An exciton in a spherical nanocrystal with an ionized acceptor

An electron (1) and a hole (2) have the mass ratio m₂/m₁ = 7. In excitonic units, without image forces, H = −0.4375∇₁² − 0.0625∇₂² + 1/r₁ − 1/r₂ − 1/r₁₂, in the continuum ball r < 0.25, with ψ = 0 at its wall. Enclose E, the lowest L = 0 level.

Bounds are rounded outwards (lower ones, floors and orbital energies down, and upper ones and Ritz values up). Gaps and differences come from the printed numbers.

With T₁ and T₂ the kinetic terms, 0.1T₁ + 0.005T₂ − 1/r₁₂ is hydrogen-like with 1/μ = 0.088125, so it's at least −μ/2 ≥ −5.7. The rest, with 0.9T₁ and 0.995T₂, has independent particles. Their orbitals, bounded by local energies and named as in hydrogen, put floors under the first levels. The last column is an estimate from above, from the largest basis below.
level | orbitals | their energies | floor | Ritz value
1 | 1s 1s | 71.7, −1.1 | 64.9 | 70.0
2 | 1s 2s | 71.7, 26.4 | 92.4 | 98.4
3 | 1s 3s | 71.7, 74.0 | 140.0 | 146.2
4 | 2p 2p | 134.5, 12.5 | 141.3 | 153.7
5 | 2p 3p | 134.5, 49.8 | 178.6 | 191.5
Given a floor ρ under level 2, Temple's inequality is E ≥ ⟨H⟩ − variance/(ρ − ⟨H⟩) for ⟨H⟩ < ρ. Lehmann's method optimizes it, and can use any later floor that exceeds the previous level's Ritz value, as at levels 2, 3 and 5.

Let x₁, x₂ and x₁₂ be the distances in units of the radius. Trial functions are (1 − x₁)(1 − x₂) times a polynomial Q in them.
Q = 1 has, in the unit ball, ⟨−½∇₁²⟩ = 5, ⟨−½∇₂²⟩ = 5, ⟨1/x₁⟩ = 5/2, ⟨1/x₂⟩ = 5/2 and ⟨1/x₁₂⟩ = 25/14. In H these count 14, 2, 4, −4 and −4 times. So ⟨H⟩ ≈ 70.00 + 10.00 + 10.00 − 10.00 − 7.14, and E ≤ 72.9. With variance 1388, Temple subtracts 1388/19.54: E ≥ 1.8, which is weaker than level 1's floor.
Q = 5 + x₁ − 3x₂ − x₁₂ has ⟨−½∇₁²⟩ = 2402/479, ⟨−½∇₂²⟩ = 2716/479, ⟨1/x₁⟩ = 12868/5269, ⟨1/x₂⟩ = 16072/5269 and ⟨1/x₁₂⟩ = 31732/15807. So ⟨H⟩ ≈ 70.20 + 11.34 + 9.77 − 12.20 − 8.03, and E ≤ 71.1. With variance 981.7, Temple subtracts 981.7/21.32: E ≥ 25.0, which is weaker than level 1's floor.
Q = −16 − 14x₁ + 18x₂ + 4x₁₂ + 10x₁² + 3x₁x₂ − 5x₂² + x₁x₁₂ − 3x₂x₁₂ − x₁₂² has ⟨−½∇₁²⟩ ≈ 4.94975, ⟨−½∇₂²⟩ ≈ 5.99995, ⟨1/x₁⟩ ≈ 2.40171, ⟨1/x₂⟩ ≈ 3.22466 and ⟨1/x₁₂⟩ ≈ 1.99440. So ⟨H⟩ ≈ 69.30 + 12.00 + 9.61 − 12.90 − 7.98, and E ≤ 70.1. With variance 69.00, Temple subtracts 69.00/22.37: E ≥ 66.9.

All Q up to a given degree, with gaps relative to ⟨1/r₁₂⟩ ≈ 7.94:
degree | functions | level whose floor is used | Lehmann lower | Ritz upper | relative gap | seconds, given the integrals
0 | 1 | 2 | 1 | 72.9 | 9.1 | 0.007
1 | 4 | 3 | 53 | 71.1 | 2.3 | 0.01
2 | 10 | 2 | 69.15 | 70.016 | 0.11 | 0.01
3 | 20 | 3 | 69.925 | 69.9688 | 0.0055 | 0.01
4 | 35 | 5 | 69.9657 | 69.966744 | 1.3e-4 | 0.02
5 | 56 | 5 | 69.966630 | 69.9666877 | 7.3e-6 | 0.02
7 | 120 | 5 | 69.9666818 | 69.96668470 | 3.7e-7 | 0.03
9 | 220 | 5 | 69.96668415 | 69.96668461 | 5.8e-8 | 0.07
The first of these printed bounds to beat the floor 64.9 is at degree 2.

At degree 5, keeping only some powers of x₁₂, with the best Ritz value standing for E:
powers | functions | Lehmann | Ritz | E − Lehmann | Ritz − E
0 only | 21 | 69.71 | 70.08 | 0.26 | 0.11
0, 2, 4 | 34 | 69.83 | 69.981 | 0.14 | 0.014
0, 1 | 36 | 69.958 | 69.9694 | 0.0087 | 0.0027

The best function's kinetic energies are 69.24 and 11.91, and the central charge contributes 9.595 and −12.84 (uncertified). As the radius varies:
radius | lower | upper
0.15 | 205.706 | 205.707
0.2 | 112.662 | 112.663
0.25 | 69.966 | 69.967
0.3 | 46.961 | 46.962